A donor beside a square quantum well in a magnetic field

An electron between hard walls at z = 0 and 0.75 has H = ½(p + A)² − 1/r, with r measured from z = −0.1875 on the axis, and A = 2.5(−y, x), in effective atomic units. In the continuum, enclose E, the lowest level with L_z = 0, measured from (8/9)π² + 2.5.

Bounds are rounded outwards (lower ones down, upper ones up), with the costs Δ rounded down, and θ and the lowest K up. Percentages come from the printed bounds, and the one after “at most” is rounded up.

With ρ the distance in the plane, 1/r ≤ 1/ρ, and dropping the diamagnetic term gives the two-dimensional level n = 1/2, E ≥ −2 − 2.5, the last term being B(L_z − 1)/2.

Subband n is sin(nπz/0.75). The next six subbands, 2, 3, 4, 5, 6 and 7, cost 3, 8, 15, 24, 35 and 48 times (8/9)π² more than the lowest, or at least Δ = 26.3, 70.1, 131, 210, 307 and 421. Hydrogen's ground state and the diamagnetic inequality give ⟨1/r⟩ ≤ √(2⟨K⟩) for the whole kinetic energy K. The ratio of that bound to K's excess over the threshold falls as K grows. So in the higher subbands it is greatest at their lowest K, about 37.6, where it's √75.2/26.3 ≤ θ = 0.33. So 0.67Δ is left after the attraction. Let V(ρ) be the elements of 1/r from the lowest subband, with V₁ the diagonal one. Keeping that subband alone, the planar well of depth V₁ bounds E from above. Completing a square with each higher subband's remaining cost gives the deeper well W = V₁ + ΣV²/(0.67Δ), which bounds it from below. The table shows three of the V. Its W sums five, unrounded, and charges the rest of the variance to the sixth Δ.
ρ | 1/ρ | V₁ | V to 2 | V to 3 | V to 4 | variance of 1/r | W | 0.62/ρ − 0.57 + 3.125ρ²
0.03 | 33.3 | 1.90 | 0.49 | 0.15 | 0.089 | 0.28 | 1.91 | 20.1
0.05 | 20.0 | 1.89 | 0.49 | 0.15 | 0.086 | 0.27 | 1.90 | 11.8
0.07 | 14.3 | 1.88 | 0.48 | 0.14 | 0.083 | 0.26 | 1.89 | 8.30
0.1 | 10.0 | 1.86 | 0.46 | 0.13 | 0.077 | 0.24 | 1.87 | 5.66
0.2 | 5.00 | 1.75 | 0.39 | 0.093 | 0.052 | 0.16 | 1.76 | 2.66
0.4 | 2.50 | 1.48 | 0.23 | 0.030 | 0.019 | 0.056 | 1.48 | 1.48
0.6 | 1.67 | 1.22 | 0.13 | 0.0061 | 0.0086 | 0.018 | 1.22 | 1.59
0.9 | 1.11 | 0.941 | 0.062 | −0.0017 | 0.0038 | 0.0038 | 0.941 | 2.65
1 | 1.00 | 0.870 | 0.049 | −0.0022 | 0.0030 | 0.0024 | 0.870 | 3.18
The last column is proved to exceed W, so E ≥ −2.5 + 0.57 − 0.62²/(2·0.5²) ≥ −2.70. The mean squared separation along z is 0.5625·(31/48 − 0.5/π²) ≈ 0.3348, so far out V₁ ≈ 1/ρ − 0.167/ρ³.

Fine staircases put V₁'s level between −1.33509 and −1.32926, so E ≤ −1.32926. All the V² add up to the variance of 1/r in the lowest subband, so W's sum can stop after a few terms, with the remainder charged to the next Δ:
terms | next Δ | lower | gap/binding | seconds
0 | 26.3 | −1.33856 | 0.70% | 0.6
1 | 70.1 | −1.33843 | 0.69% | 0.6
2 | 131 | −1.33842 | 0.69% | 0.6
3 | 210 | −1.33842 | 0.69% | 0.5
5 | 421 | −1.33842 | 0.69% | 0.5
So one subband misses at most 0.69% of the binding energy, which is taken at the upper bound. The staircases' own error is 64% of the last gap.

The one-subband state has ⟨ρ⟩ ≈ 0.529 and ⟨V₁⟩ ≈ 1.35, and ⟨V²⟩/Δ is 0.057/26.3 ≈ 0.0022 for 2, 0.0026/70.1 ≈ 3.7e-5 for 3, 8.7e-4/131 ≈ 6.6e-6 for 4, 1.5e-4/210 ≈ 7.1e-7 for 5 and 8.1e-5/307 ≈ 2.6e-7 for 6 (uncertified).

Scaling the whole geometry, with each E measured from its own subband:
width | θ | lower | upper | gap/binding
0.225 | 0.097 | −2.30452 | −2.30124 | 0.14%
0.45 | 0.2 | −1.75486 | −1.74934 | 0.32%
0.6 | 0.27 | −1.51850 | −1.51125 | 0.48%
0.75 | 0.33 | −1.33842 | −1.32926 | 0.69%
0.9 | 0.41 | −1.1966 | −1.1850 | 0.98%